Extended Bose–Hubbard model on the ruby lattice at fixed chemical potential: moment bootstrap

Each site of the infinite ruby lattice (the 3.4.6.4 tiling) holds any number of bosons, n = b†b. A site has 2 hexagon bonds and 2 triangle bonds.
H = −Σ_hexagon (b_i†b_j + h.c.) − Σ_triangle (b_i†b_j + h.c.) + 2 Σ_hexagon n_i n_j + 2 Σ_triangle n_i n_j + 10 Σ n_i(n_i − 1) − 15 Σ n_i.
Bound e, the lowest energy per site over all particle numbers.

Bounds and proved ranges are rounded outwards (lower ends down, upper ends up). Gaps come from the rounded bounds.

For a first lower bound, dropping (b_i − b_j)†(b_i − b_j) ≥ 0 and n_i n_j ≥ 0 from every bond leaves 10n(n − 1) − 19n on each site. For n = 0, 1, 2, … this convex function starts 0, −19, −18, 3, so e ≥ −19.

Trial states give the upper bounds −11.074 from a mean-field product with ⟨n⟩ = 0.99 and |⟨b⟩| = 0.47; −11.267 from a product of clusters of 3 sites. A pair gas starts from n = 1 everywhere, with energy −11. Exciting a bond to the normalized first-order correction to its two sites costs Δ = 18, with matrix element τ = 2 on hexagon and triangle bonds. Let ψ be the square root of a distribution that excites disjoint bonds with weight y² each, y = 0.1. As ψ ≥ 0 and no off-diagonal element of H is positive, other hops can be dropped, and a bond that is excited with probability w adds at most w(Δ − 2τ/y). The monomer–dimer recursion gives w ≥ 0.009353 and 0.009352. With 1 and 1 bonds per site that adds at most −0.411, so e ≤ −11.411.

The bootstrap works with the moments of a large periodic lattice's ground state, which stays a ground state when averaged over the space group, complex conjugation and the global phase. Let 1 be a neighbour of site 0 across a hexagon bond and 2 be a neighbour across a triangle bond, and average over the choices. Then
e = −15⟨n⟩ + 10⟨b†²b²⟩ − 2⟨b₀†b₁⟩ − 2⟨b₀†b₂⟩ + 2⟨n₀n₁⟩ + 2⟨n₀n₂⟩.
Minimizing this under constraints that the ground state obeys gives a lower bound. For any operators O, the matrix ⟨O†O′⟩ is positive (positivity), and ⟨[H, O]⟩ = 0 (stationarity). As no O can lower the energy, the matrix G(O, O′) = ½⟨O†[H, O′] + O′†[H, O]⟩ is positive too (stability). For example,
G(b, b) = 15⟨n⟩ − 20⟨b†²b²⟩ + 2⟨b₀†b₁⟩ + 2⟨b₀†b₂⟩ − 4⟨n₀n₁⟩ − 4⟨n₀n₂⟩
G(b†, b†) = −15 + 33⟨n⟩ + 20⟨b†²b²⟩ − 2⟨b₀†b₁⟩ − 2⟨b₀†b₂⟩ + 4⟨n₀n₁⟩ + 4⟨n₀n₂⟩
G(n, n) = 2⟨b₀†b₁⟩ + 2⟨b₀†b₂⟩
G(b², b²) = 10⟨b†²b²⟩ − 40⟨b†³b³⟩ + 4⟨b₀†²b₀b₁⟩ + 4⟨b₀†²b₀b₂⟩ − 8⟨b₀†²b₁†b₀²b₁⟩ − 8⟨b₀†²b₂†b₀²b₂⟩
G(b†b², b†b²) = −5⟨b†²b²⟩ − 45⟨b†³b³⟩ − 20⟨b†⁴b⁴⟩ + 4⟨b₀†²b₀b₁⟩ + 4⟨b₀†²b₀b₂⟩ − 4⟨b₀†²b₁†b₀²b₁⟩ − 4⟨b₀†²b₂†b₀²b₂⟩ + 2⟨b₀†³b₀²b₁⟩ + 2⟨b₀†³b₀²b₂⟩ − 4⟨b₀†³b₁†b₀³b₁⟩ − 4⟨b₀†³b₂†b₀³b₂⟩
G(b†², b†²) = −20 + 232⟨n⟩ + 230⟨b†²b²⟩ + 40⟨b†³b³⟩ − 8⟨b₀†b₁⟩ − 8⟨b₀†b₂⟩ + 32⟨n₀n₁⟩ + 32⟨n₀n₂⟩ − 4⟨b₀†²b₀b₁⟩ − 4⟨b₀†²b₀b₂⟩ + 8⟨b₀†²b₁†b₀²b₁⟩ + 8⟨b₀†²b₂†b₀²b₂⟩
G(b, b†b²) = −5⟨b†²b²⟩ − 20⟨b†³b³⟩ + 2⟨b₀†²b₀b₁⟩ + 2⟨b₀†²b₀b₂⟩ − 4⟨b₀†²b₁†b₀²b₁⟩ − 4⟨b₀†²b₂†b₀²b₂⟩

The first rung is positivity for the operators 1, b₀², b₀³, and b, b† and n on site 0 and its 4 neighbours. Later rungs add stationarity and stability, which grow with the moments in use, and these groups of operators with their adjoints (not counting any that the first rung has):
hops (8 operators): b_i†b_j, n_j on bonds at site 0
far (40 operators): b within three steps
two-step (28 operators): b_i†b_k for two-step paths that contain site 0, other than the hops
cubics (42 operators): b_i, n_i b_i, n_i b_j, b_i†b_j² on the hops' bonds
pairs (17 operators): b_i², b_i b_j there
quartics (25 operators): b_i†²b_i², b_i†²b_i b_j, n_i n_j there
integers: ⟨O†(n₀ − m)(n₀ − m − 1)O′⟩ is positive, for m = 0…3 and O of degree 2 or less
Each dual certificate is checked in interval arithmetic. Its residual is controlled by a priori bounds ⟨b†ᵏbᵏ⟩ ≤ 2.0, 1.9, 1.0, 0.44, … for k = 1, 2, …, which follow from G(bᵏ, bᵏ) ≥ 0.

Each row keeps the earlier constraints. Where there was a choice, the first column shows the gap that each candidate would leave, and the best was taken. Gaps to −11.411 are relative to the size of the best trial state's retained hopping energy, which is 0.748.
gap if added | added | moments | largest matrix | e ≥ | gap | seconds (other candidates excluded)
– | first rung | 13 | 6 | −15.018 | 482% | 0.03
– | stationarity and stability | 44 | 6 | −15.018 | 482% | 0.02
hops 100%, far 482%, two-step 234%, cubics 120%, pairs 482%, quartics 480%, integers 408% | hops | 174 | 14 | −12.161 | 100% | 0.09
far 100%, two-step 71%, cubics 69%, pairs 86%, quartics 65%, integers 100% | quartics | 391 | 39 | −11.896 | 65% | 0.3
far 65%, two-step 53%, cubics 56%, pairs 61%, integers 58% | two-step | 592 | 67 | −11.806 | 53% | 0.6
far 53%, cubics 41%, pairs 44%, integers 41% | cubics | 1260 | 67 | −11.721 | 41% | 4
far 32%, pairs 39%, integers 38% | far | 2678 | 67 | −11.649 | 32% | 23
pairs 28%, integers 27% | integers | 2699 | 67 | −11.612 | 27% | 23
– | pairs | 2700 | 67 | −11.612 | 27% | 23
The last rung has 191 stationarity equations. Its gap is 71% without stability, 40% without cubics, 39% without hops, 38% without far, 36% without quartics, 33% without two-step, 28% without integers, 28% without stationarity and still 27% without pairs.

Some optimal moments of the first and last rungs follow. They are uncertified, and quantities at an optimum use their unrounded values. Extremizing a moment on the last rung, with the energy held below the best trial state's, proves a range for it. A dash marks a first-rung moment that isn't in e, or a range that wasn't calculated.
moment | first rung | last rung | proved range
⟨n⟩ | 1.04 | 0.99 | 0.91 to 1.06
⟨b†²b²⟩ | 0.04 | 0.10 | 0.03 to 0.21
⟨b₀†b₁⟩ | 1.04 | 0.38 | 0.14 to 0.56
⟨b₀†b₂⟩ | 1.036 | 0.403 | –
⟨n₀n₁⟩ | 1.073 | 0.952 | –
⟨b†³b³⟩ | – | 0.003 | –
At the last optimum, G(b, b†b²)² ≤ G(b, b) G(b†b², b†b²) reads 0.293² ≤ 6.82 × 0.483. The bounds leave open whether the density is exactly 1. In all, −11.612 ≤ e ≤ −11.411. Fitted to the last rung's moments, the operator A ≈ b₀ + 5.93n₀b₀ − 0.84 Σ_hexagon b_j − 0.81 Σ_triangle b_j + 0.11n₀ Σ_hexagon b_j + 0.065n₀ Σ_triangle b_j − 0.12 Σ_hexagon n_j b_j − 0.59 Σ_triangle n_j b_j has ⟨A†A⟩ = 0.057 before rounding, against 0.99 for its first term alone, so its square is a nearly tight constraint.

With stationarity, stability, hops, quartics and two-step added, at other chemical potentials:
coefficient of Σ n | e ≥ | trial state's e | ⟨n⟩
−5 | −3.44 | −2.94 | 0.40 to 0.81
−10 | −7.21 | −6.58 | 0.62 to 1.01
−20 | −16.88 | −16.41 | 0.92 to 1.26
−25 | −22.82 | −22.19 | 1.07 to 1.48